Contact forces on a line: energy bounds for ABC with masses 1 : 1 : 4

Particles on a continuous line, at zero total momentum, have H = Σpᵢ²/2mᵢ − Σgᵢⱼ δ(xᵢ − xⱼ), with ħ = 1, masses m_A = 1, m_B = 1 and m_C = 4, and couplings g_AC = 1, g_BC = 0 and g_AB = 1, 2 or 5. Bound the bottom E of the spectrum of ABC, and test its stability.

Bounds given as decimals are rounded outwards (lower ones down, upper ones up), and decimal values of ε down. Percentages come from the printed numbers.

Pairs. If the kinetic energy is shared out as Σaᵢⱼpᵢⱼ², with pᵢⱼ conjugate to xᵢ − xⱼ, each attractive pair contributes at least −g²/4a. With μ the reduced mass, the naive a = 1/(4μ) drops the pairs' overall motion, and Hall and Post's a = (mᵢ + mⱼ)/(2μΣm) does not. Their optimized version also mixes spectators' momenta into each pᵢⱼ (particles are numbered alphabetically). Percentages are gaps to the best upper bound, relative to its size.
For g_AB = 1, the attractive pairs AB and AC get a = (1/2, 5/16) and E ≥ −1/2 − 4/5 = −13/10 (86%), or a = (1/3, 25/48) and E ≥ −3/4 − 12/25 ≥ −1.2300 (76%). With p₁₂ = (p₁ − p₂)/2 + (213/818)p₃ and p₁₃ = (p₁ − p₃)/2 − (3/190)p₂, the shares can be a = (0.84636, 0.57638), rounded down, and E ≥ −0.7292 (4.4%).
For g_AB = 2, the attractive pairs AB and AC get a = (1/2, 5/16) and E ≥ −2 − 4/5 = −14/5 (88%), or a = (1/3, 25/48) and E ≥ −3 − 12/25 = −87/25 (133%). With p₁₂ = (p₁ − p₂)/2 + (13/92)p₃ and p₁₃ = (p₁ − p₃)/2 + (19/104)p₂, the shares can be a = (0.9493, 0.5027), rounded down, and E ≥ −1.551 (3.9%).
For g_AB = 5, the attractive pairs AB and AC get a = (1/2, 5/16) and E ≥ −25/2 − 4/5 = −133/10 (95%), or a = (1/3, 25/48) and E ≥ −75/4 − 12/25 ≥ −19.230 (183%). With p₁₂ = (p₁ − p₂)/2 + (1/24)p₃ and p₁₃ = (p₁ − p₃)/2 + (41/104)p₂, the shares can be a = (0.9953, 0.4151), rounded down, and E ≥ −6.882 (1.1%).

Orderings. Cut space into the orderings of the particles, and split each contact's g into shares y and y′ for the two orderings that meet there. In one ordering, give the particles numbers u that step up by y from left to right. Completing the squares |∂ᵢΨ + 2mᵢuᵢΨ|², with Σmu shifted to 0, absorbs those shares and leaves the energy ε = −2[Σmu² − (Σmu)²/Σm], so E ≥ min ε. One choice is y = g/2. Another is Barta's, 2mᵢuᵢ = −∂ᵢ ln ψ for ψ = exp(−Σκᵢⱼ|xᵢ − xⱼ|) with κ = μg, and then ε is ψ's local energy. Mirror images are counted together.
For g_AB = 1, κ = 1/2 (AB), 4/5 (AC) and 0 (BC).
ordering | ε for y = g/2 | 2mu from ψ | its ε
ABC | −5/12 | −13/10, 1/2, 4/5 | −21/20
ACB | −5/12 | −13/10, 4/5, 1/2 | −21/20
BAC | −7/4 | −1/2, −3/10, 4/5 | −1/4
Halving is limited by BAC, where u = (0, 1/2, 1) and E ≥ −2[17/4 − (9/2)²/6] = −7/4 (150%). Barta's choice is limited by ABC, and gives E ≥ −21/20 (50%).
For g_AB = 2, κ = 1 (AB), 4/5 (AC) and 0 (BC).
ordering | ε for y = g/2 | 2mu from ψ | its ε
ABC | −5/3 | −9/5, 1, 4/5 | −11/5
ACB | −5/12 | −9/5, 4/5, 1 | −11/5
BAC | −11/3 | −1, 1/5, 4/5 | −3/5
Halving is limited by BAC, where u = (0, 1, 3/2) and E ≥ −2[10 − 7²/6] = −11/3 (146%). Barta's choice is limited by ABC, and gives E ≥ −11/5 (47%).
For g_AB = 5, κ = 5/2 (AB), 4/5 (AC) and 0 (BC).
ordering | ε for y = g/2 | 2mu from ψ | its ε
ABC | −125/12 | −33/10, 5/2, 4/5 | −173/20
ACB | −5/12 | −33/10, 4/5, 5/2 | −173/20
BAC | −173/12 | −5/2, 17/10, 4/5 | −93/20
Halving is limited by BAC, where u = (0, 5/2, 3) and E ≥ −2[169/4 − (29/2)²/6] = −173/12 (112%). Barta's choice is limited by ABC, and gives E ≥ −173/20 (27%).

Best shares. Maximizing min ε, with y + y′ ≥ g at each contact, is a convex problem, whose solution is rounded here. The last column compares its multipliers with the orderings' probabilities in the best one-term trial state, each rounded so that they add up to 1. For g_AB = 1:
ordering | y | ε | probability
ABC | 0.76, −0.14 | −0.7312 | 0.274 / 0.226
ACB | 0.62, 0.14 | −0.7312 | 0.402 / 0.350
BAC | 0.24, 0.38 | −0.7243 | 0.324 / 0.424
So E ≥ −0.7312, and with six decimals in y, E ≥ −0.7290 (4.3%, 0.06 s).
For g_AB = 2:
ordering | y | ε | probability
ABC | 1.16, −0.3 | −1.555 | 0.344 / 0.308
ACB | 0.86, 0.3 | −1.555 | 0.325 / 0.256
BAC | 0.84, 0.14 | −1.542 | 0.331 / 0.436
So E ≥ −1.555, and with six decimals in y, E ≥ −1.551 (3.9%, 0.01 s).
For g_AB = 5:
ordering | y | ε | probability
ABC | 2.553, −0.907 | −6.882 | 0.412 / 0.400
ACB | 1.646, 0.907 | −6.882 | 0.198 / 0.157
BAC | 2.447, −0.646 | −6.878 | 0.390 / 0.443
So E ≥ −6.882, and with six decimals in y, E ≥ −6.881 (1.1%, 0.02 s).

Upper bounds. The state exp(−Σ c × gap between neighbours) is continuous if each rate c depends only on the two groups that the gap separates, and an ordering then has weight Π1/c, as does its mirror image.
For g_AB = 1, ψ has c = 13/10 (A|BC), 1/2 (B|AC) and 4/5 (C|AB), and the weighted mean of its ε gives E ≤ −13/20. Rates (1.2, 0.64, 0.99) give −0.6848, and a sum of six such terms gives −0.6987 (1.1 s).
For g_AB = 2, ψ has c = 9/5 (A|BC), 1 (B|AC) and 4/5 (C|AB), and the weighted mean of its ε gives E ≤ −7/5. Rates (1.7, 1.2, 1) give −1.465, and a sum of six such terms gives −1.493 (0.8 s).
For g_AB = 5, ψ has c = 33/10 (A|BC), 5/2 (B|AC) and 4/5 (C|AB), and the weighted mean of its ε gives E ≤ −133/20. Rates (3.1, 2.8, 1.1) give −6.776, and a sum of six such terms gives −6.805 (1.3 s).

Result. The same method bounds the fragments, whose energies are the break-up thresholds. For g_AB = 1, −0.7290 ≤ E ≤ −0.6987. The thresholds obey E(AC) ≥ −2/5, E(AB) ≥ −1/4 and E(BC) ≥ 0, so ABC is stable by at least 0.29. For g_AB = 2, −1.551 ≤ E ≤ −1.493. The thresholds obey E(AB) ≥ −1, E(AC) ≥ −2/5 and E(BC) ≥ 0, so ABC is stable by at least 0.49. For g_AB = 5, −6.881 ≤ E ≤ −6.805. The thresholds obey E(AB) ≥ −25/4, E(AC) ≥ −2/5 and E(BC) ≥ 0, so ABC is stable by at least 0.55.